Bounds on the singular moments of Fe²⁴⁺ in its 2³S state

Fe²⁴⁺ has H = −½∇₁² − ½∇₂² − 26/r₁ − 26/r₂ + 1/r₁₂, in atomic units, in the continuum, with a fixed nucleus. ψ is its lowest ³S state, 2³S. Enclose ⟨1/r₁² + 1/r₂²⟩ and ⟨1/r₁₂²⟩, using Hylleraas trial functions φ: exponentials times polynomials in r₁, r₂ and r₁₂, integrated in interval arithmetic. Bounds are rounded outwards. Widths are taken from the printed bounds; other table entries, intermediate steps and diagnostics use unrounded values.

Temple's L and the floor β are rounded down. The table's values of τ and the margins after “within” are rounded up.

Dropping the repulsion lowers every level, so the second ³S level of Fe²⁴⁺ is above the bare 1s3s energy, β = −338(1 + 1/9) = −3380/9 ≈ −375.56. The 286-term function has the energy U = −417.6614565279 and variance 6.43×10⁻⁶, so Temple gives L = U − 6.43×10⁻⁶/42.11 ≈ −417.661456681.

φ = exp(−25r₁ − 7r₂) − (1 ↔ 2) has E ≈ −414.2443, so by Eckart its angle to the 2³S state has tan θ ≤ τ = √((E − L)/(β − E)) = √(3.4171/38.689) ≈ 0.2972. Half of the kinetic energy T binds each electron by at most 676, so T ≤ 2(H + 1352). The error δ = φ − ψ cos θ has ‖δ‖² = sin²θ and carries all of φ's excess energy, so ⟨δ|T|δ⟩ ≤ 2(3.42 + 0.0812×934.3) ≈ 159. For A ≥ 0, √⟨A⟩ obeys the triangle inequality.

For A = 1/r₁² + 1/r₂², φ's direct term is 1348 and its exchange term −327.1, over a norm of 1 − 0.3194, so the mean is a ≈ 1500. Hardy's inequality gives A ≤ 8T, so cos θ √⟨A⟩ is within √(8×158) < 35.7 of √a = 38.73, and ⟨A⟩ lies in [0, 6020].

For A = 1/r₁₂², φ's direct term is 74.45 and its exchange term −54.52, over a norm of 1 − 0.3194, so the mean is a ≈ 29.29. Hardy's inequality in the relative coordinate, in which a triplet is odd, gives A ≤ 4T/9, so cos θ √⟨A⟩ is within √((4/9)×158) < 8.40 of √a = 5.412, and ⟨A⟩ lies in [0, 208].

Each row takes the same L, and all terms up to a total degree, with the exponents (26, 12.5) from degree 1 and (28.5, 15.5) from degree 6. The coefficients minimize E, but at degree 1 they are then rounded to two digits:
degree | terms | seconds | E − L | τ | ⟨1/r₁² + 1/r₂²⟩ in φ | in ψ | ⟨1/r₁₂²⟩ in φ | in ψ
0 | 1 | 0.61 (mostly shared set-up) | 3.42 | 0.298 | 1500 | [0, 6020] | 29.29 | [0, 208]
1 | 4 | 0.16 | 0.00459 | 0.0105 | 1509 | [1400, 1620] | 28.01 | [24.8, 31.4]
2 | 10 | 0.19 | 2.12×10⁻⁵ | 0.000709 | 1511 | [1504, 1519] | 28.10 | [27.88, 28.33]
3 | 20 | 0.24 | 4.01×10⁻⁶ | 0.000309 | 1511 | [1508.1, 1514.2] | 28.10 | [28.00, 28.20]
4 | 35 | 0.42 | 1.19×10⁻⁶ | 0.000169 | 1511.2 | [1509.5, 1512.8] | 28.102 | [28.04, 28.16]
6 | 84 | 2.3 | 1.93×10⁻⁷ | 6.77×10⁻⁵ | 1511.2 | [1510.5, 1511.9] | 28.101 | [28.080, 28.123]
8 | 165 | 6.1 | 1.55×10⁻⁷ | 6.07×10⁻⁵ | 1511.2 | [1510.5, 1511.8] | 28.101 | [28.082, 28.121]
10 | 286 | 19 | 1.53×10⁻⁷ | 6.03×10⁻⁵ | 1511.2 | [1510.5, 1511.8] | 28.101 | [28.082, 28.121]

The last intervals are 0.086% and 0.14% of their middles wide. From degree 6 on, most of E − L is Temple's own gap U − L, so that only a better L would help much. What follows uses the last row. The inequality of Hoffmann-Ostenhof and Thirring turns the first into a bound on the density at the nucleus: ρ(0) ≤ 26×1511.8/(2π) ≈ 6256. Without the repulsion, ρ(0) would be 19773/π ≈ 6294, so the repulsion provably lowers it.